Extended Bose–Hubbard model on the rectangular lattice at filling 1

Each site of the infinite rectangular lattice holds any number of bosons, n = b†b. A site has 2 horizontal bonds and 2 vertical bonds.
H = −Σ_horizontal K_ij − ½ Σ_vertical K_ij + 2 Σ_horizontal n_i n_j + Σ_vertical n_i n_j + Σ u_i, with K_ij = b_i†b_j + h.c. and u = 3n(n − 1).
Bound e, the lowest energy per site at mean density ⟨n⟩ = 1.

Bounds and percentage ranges are rounded outwards (lower ends down, upper ends up). Gaps and other percentages come from the printed numbers.

Anderson's bound writes H as a sum of overlapping cluster Hamiltonians h, each at least its lowest level. A chemical potential handles the density: replacing u by v = u − 3n shifts e by −3. Each h conserves N = Σ n, so small N can be diagonalized (levels at or near the minimum are rounded down, to certified floors). For the tail of large N, h is bounded by a sum of one-site floors, since ±K_ij ≤ n_i + n_j, and n_i n_j ≥ 0.
A horizontal bond has h = −K₁₂ + 2n₁n₂ + (1/3)(v₁ + v₂). On |1, 1⟩, |2, 0⟩ (symmetrized) it is [0, −2; −2, 0]. For N = 0…4 the lowest levels are 0, −2.0001, −2.0001, 0, 4. For whole n the floor is n² − 3n ≥ 2n − 6 on each end, so h ≥ 2N − 12, which is at least −2 from N = 5 on.
A vertical bond has 1/2 times the h of a horizontal bond.
So e ≥ 3 − 2.0001 − 1.0001 ≥ −0.001.

For the star of bonds around a site, let h be 0.68u − 3.96n at the centre, plus the mean of 0.24u − 1.92n − K + 2n n_centre over its 2 horizontal neighbours, plus the mean of 0.08u − 0.87n − 0.5K + n n_centre over its 2 vertical neighbours. For N = 0…7 the lowest levels are 0, −4.15, −5.185, −5.417, −5.4845, −5.483, −5.429, −5.326, and none is below −5.179 from there to N = 27. For whole n the floor is 2.04n² − 7.5n ≥ n − 8.84 on the centre, 0.36n² − 1.82n ≥ n − 5.52 on each of 2 tips and 0.12n² − 0.805n ≥ n − 6.76 on each of 2 tips, so h ≥ N − 33.4, which is at least −5.4 from N = 28 on. The stars add up to H with u replaced by u − 6.75n, so e ≥ 6.75 − 5.4845 ≥ 1.265.

Trial states bound e from above. The best Gutzwiller product of one-site states that was found has probabilities P(0), P(1), … ≈ 0.197, 0.618, 0.174, 0.011, <0.001, … with |⟨b⟩| = 0.89. From its unrounded amplitudes, on-site energy 1.2548, neighbours' interaction 3 and hopping −2.3885 give e ≤ 1.867. Products of clusters of 2 sites, holding 1/2 of the horizontal bonds, give 1.737. Those of 4 sites, holding 3/4 of the horizontal bonds, give 1.667.

In the table, a cluster's bonds first have equal weights within a class, each with its share of its ends. Then each u, n, K_ij and n_i n_j gets its own weight. The chemical potential is optimized for every entry. Sectors up to the listed N are certified one by one, on symmetric states, which hold the lowest level by Perron–Frobenius. An asterisk means that the tail's floor is reached, so a higher N could do better. Gaps from the reweighted bounds to 1.667 are relative to T = 2.46, the size of the hopping energy in the cluster product.
clusters | sites | N ≤ | states in the largest sector | e ≥ (equal) | e ≥ (reweighted) | gap | seconds
bonds | 2, 2 | 24 | 13 | −0.001 | −0.001 | 68% | 0.2
4-rings | 4 | 13 | 140 | 0.862 | 0.862 | 33% | 0.2
stars | 5 | 26 | 7840 | 1.212 | 1.266* | 16% | 7
two 4-rings on one bond | 6, 6 | 23 | 24752 | 1.096 | 1.228* | 18% | 15

For the stars, leaving the weights of n or of u unoptimized gives 1.233 or 1.212. With all weights free, also making equivalent sites agree on every P(n) up to n = 4 gives 1.267. Thus 1.267 ≤ e ≤ 1.667, and the Gutzwiller bound is too high by 8.1% to 25% of T.

With the hopping scaled by s, using reweighted 4-rings:
s | e ≥ | Gutzwiller e ≤ | its largest |⟨b⟩|
1/4 | 2.697 | 3.000 | 0
1/2 | 2.150 | 2.876 | 0.67
3/4 | 1.525 | 2.431 | 0.83
5/4 | 0.176 | 1.248 | 0.92
3/2 | −0.523 | 0.597 | 0.94
2 | −1.947 | −0.761 | 0.96
As e is concave in s, the true hopping energy at s = 1 is at least (−1.947 − 1.667)/1 = −3.614 and at most (1.667 − 2.697)/0.75 < −1.373.